Handy–Bessis bounds for the double well x⁶ + 6x⁴ − 8x²

A particle on the whole line has H = p² + V, with V = x⁶ + 6x⁴ − 8x² and ħ = 2m = 1. V has local minima of −2.43 at x ≈ ±0.763; a local maximum of 0 at x = 0. Bound the lowest level, E₀.

Bounds, including derived ones, are rounded outwards (lower ones down, upper ones up). Widths come from the printed numbers.

The lowest state has no node, so μₜ = ∫xᵗψ dx are the moments of a positive measure. For a test function h, (H − E)h = R with
  R = −h″ + (x⁶ + 6x⁴ − 8x² − E)h.
At E = E₀, ∫Rψ dx = 0. Taking h = xᵗ for even t gives
  μₜ₊₆ + 6μₜ₊₄ − 8μₜ₊₂ − Eμₜ − t(t − 1)μₜ₋₂ = 0
With μ₀ = 1, in terms of E, μ₂ and μ₄,
  μ₆ = E + 8μ₂ − 6μ₄
  μ₈ = 2 − 6E − 48μ₂ + Eμ₂ + 44μ₄
  μ₁₀ = −12 + 44E + 364μ₂ − 6Eμ₂ − 312μ₄ + Eμ₄
  μ₁₂ = 88 − 312E + E² − 2568μ₂ + 52Eμ₂ + 2254μ₄ − 12Eμ₄
  μ₁₄ = −624 + 2282E − 12E² + 18768μ₂ − 408Eμ₂ + E²μ₂ − 16356μ₄ + 124Eμ₄

Their Hankel matrix must be positive. For instance,
  μ₂μ₆ − μ₄² = Eμ₂ + 8μ₂² − 6μ₂μ₄ − μ₄² ≥ 0
  μ₄μ₈ − μ₆² = −E² − 16Eμ₂ + 2μ₄ + 6Eμ₄ − 64μ₂² + 48μ₂μ₄ + Eμ₂μ₄ + 8μ₄² ≥ 0
Where that fails, some h has R > 0, which the integral above forbids at E₀. At E = −1,
  h = x⁶ − 4x⁴ + 12
  h″ = 30x⁴ − 48x²
  R = x¹² + 2x¹⁰ − 32x⁸ + 45x⁶ + 38x⁴ − 48x² + 12
R is positive, with minimum 0.91 at x ≈ ±0.656. As h > 0 too, the local energy E + R/h exceeds E, and E₀ > −1 (Barta).
At E = 2,
  h = x⁶ − 20x⁴ + 120x² − 140
  h″ = 30x⁴ − 240x² + 240
  R = x¹² − 14x¹⁰ − 8x⁸ + 738x⁶ − 1790x⁴ + 1120x² + 40
R is positive, with minimum 22 at x ≈ ±1.15. Here h changes sign at x ≈ ±1.23. Kept only where h < 0, so that hR < 0, the test function is a trial state of energy below E, so E₀ < 2.
The table has the best bounds found as more moments are used, each with an exactly checked h. Diagonalization guides the search for E. The interval's width is relative to the first excitation energy, E₁ − E₀ ≈ 2.90.

moments up to | largest parity block | E₀ | width | seconds
x⁶ | 2 | ≥ −2.5 | — | 0.02
x⁸ | 3 | ≥ −2.5 | — | 0.03
x¹⁰ | 3 | ≥ −1.7 | — | 0.03
x¹² | 4 | [−0.7, 1.6] | 0.79 | 0.04
x¹⁴ | 4 | [−0.7, 0.25] | 0.33 | 0.04
x¹⁶ | 5 | [−0.06, 0.25] | 0.11 | 0.04
x²⁰ | 6 | [−0.02, 0.075] | 0.033 | 0.05
x²⁴ | 7 | [0.0507, 0.0591] | 0.0029 | 0.06
x²⁸ | 8 | [0.05430, 0.0560] | 5.9×10⁻⁴ | 0.05
x³² | 9 | [0.05435, 0.05457] | 7.6×10⁻⁵ | 0.07
x⁴⁰ | 11 | [0.0544952, 0.0544993] | 1.4×10⁻⁶ | 0.08

Any positive factor may multiply both the measure and the test function, which changes the recursion. With moments up to x¹⁶, and factors scaled to the diagonalized state's size:

factor | E₀ | width
exp(−0.3x²) | [−0.13, 0.17] | 0.10
exp(−0.8x²) | [−0.05, 0.072] | 0.042
exp(−2x²) | [0.026, 0.075] | 0.017
exp(−0.2x⁴) | [0.044, 0.074] | 0.010
exp(−0.5x⁴) | ≤ 0.064 | —
exp(−1.4x⁴) | ≤ 0.25 | —

With the factor exp(−0.2x⁴),
  R = −h″ + 1.6x³h′ + (0.36x⁶ + 6x⁴ − 5.6x² − E)h
  0.36μₜ₊₆ + 6μₜ₊₄ + 0.8(2t − 7)μₜ₊₂ − Eμₜ − t(t − 1)μₜ₋₂ = 0
At E = 0.04,
  h = x¹⁰ − 14x⁸ + 72x⁶ − 144x⁴ − 6.5x² + 298.5
  h′ = 10x⁹ − 112x⁷ + 432x⁵ − 576x³ − 13x
  h″ = 90x⁸ − 784x⁶ + 2160x⁴ − 1728x² − 13
  R = 0.36x¹⁶ + 0.96x¹⁴ − 47.68x¹² + 279.32x¹⁰ − 667.78x⁸ + 734.38x⁶ − 347.64x⁴ + 56.66x² + 1.06
R is positive, with minimum 0.45 at x ≈ ±0.680. Also h > 0, so E₀ > 0.04.
At E = 0.08,
  h = x⁸ − 6.6x⁶ + 14x⁴ + 1.1x² − 29.8
  h′ = 8x⁷ − 39.6x⁵ + 56x³ + 2.2x
  h″ = 56x⁶ − 198x⁴ + 168x² + 2.2
  R = 0.36x¹⁴ + 3.624x¹² − 27.36x¹⁰ + 57.916x⁸ − 48.4x⁶ + 15.44x⁴ − 1.208x² + 0.184
R is positive, with minimum 0.064 at x ≈ ±0.848. Here h changes sign at x ≈ ±1.68, so E₀ < 0.08.

moments up to | E₀ with this factor | width | seconds
x⁶ | ≥ −1.3 | — | 0.02
x⁸ | [−1.3, 0.9] | 0.76 | 0.02
x¹⁰ | [−1.0, 0.8] | 0.62 | 0.03
x¹² | [−0.14, 0.8] | 0.32 | 0.04
x¹⁴ | [−0.14, 0.074] | 0.074 | 0.03
x¹⁶ | [0.044, 0.074] | 0.010 | 0.04
x²⁰ | [0.0499, 0.0556] | 0.0020 | 0.04
x²⁴ | [0.05437, 0.054509] | 4.8×10⁻⁵ | 0.05
x²⁸ | [0.0544939, 0.054505] | 3.8×10⁻⁶ | 0.06
x³² | [0.05449614, 0.05449650] | 1.2×10⁻⁷ | 0.08

Perturbation theory about the oscillator 2.56x², whose lowest state is exp(−0.8x²), multiplies that state by 1 + h₁ + h₂ + …, with
  h₁ = (66627x² − 72600x⁴ − 6400x⁶)/122880
  h₂ = (173121094395x² + 98250126516x⁴ + 16285310400x⁶ + 25937337600x⁸ + 4085760000x¹⁰ + 163840000x¹²)/120795955200
Its partial sums, of the terms as rounded, compare with the best bounds on E₀ as follows.

order | energy term | sum | (sum − nearer bound)/(E₁ − E₀)
0 and 1 | 10559/20480 ≈ 0.516 | 0.516 | 0.16
2 | ≈ −2.866 | −2.350 | −0.83
3 | ≈ 34.980 | 32.630 | 11

Let E* be the lowest level for odd states. With test functions x exp(−0.2x⁴) h,
  R = −h″ + (1.6x³ − 2x⁻¹)h′ + (0.36x⁶ + 6x⁴ − 4x² − E)h
  0.36μₜ₊₆ + 6μₜ₊₄ + 0.8(2t − 5)μₜ₊₂ − Eμₜ − t(t + 1)μₜ₋₂ = 0
  μ₆ = (25E + 100μ₂ − 150μ₄)/9
  μ₈ = (450 − 1250E − 5000μ₂ + 75Eμ₂ + 7560μ₄)/27
  μ₁₀ = (−22500 + 61000E + 248500μ₂ − 3750Eμ₂ − 369000μ₄ + 225Eμ₄)/81
At E = 2.93,
  h = x¹⁰ − 9.5x⁸ + 32.4x⁶ − 25x⁴ − 109x² + 219.9
  h′ = 10x⁹ − 76x⁷ + 194.4x⁵ − 100x³ − 218x
  h″ = 90x⁸ − 532x⁶ + 972x⁴ − 300x² − 218
  R = 0.36x¹⁶ + 2.58x¹⁴ − 33.336x¹² + 98.87x¹⁰ − 89.965x⁸ − 45.768x⁶ + 119.05x⁴ − 60.23x² + 9.693
R is positive, with minimum 0.29 at x ≈ ±0.623. Also h > 0, so E* > 2.93.
At E = 3.2,
  h = x⁸ − 5x⁶ + 4x⁴ + 23x² − 44.4
  h′ = 8x⁷ − 30x⁵ + 16x³ + 46x
  h″ = 56x⁶ − 150x⁴ + 48x² + 46
  R = 0.36x¹⁴ + 4.2x¹² − 19.76x¹⁰ + 1.08x⁸ + 75.616x⁶ − 87.6x⁴ + 24x² + 4.08
R is positive, with minimum 1.1 at x ≈ ±0.898. Here h changes sign at x ≈ ±1.61, so E* < 3.2.
Moments up to x³² put E* in [2.95256038, 2.9525611], and E* − E₀ in [2.89806388, 2.89806496].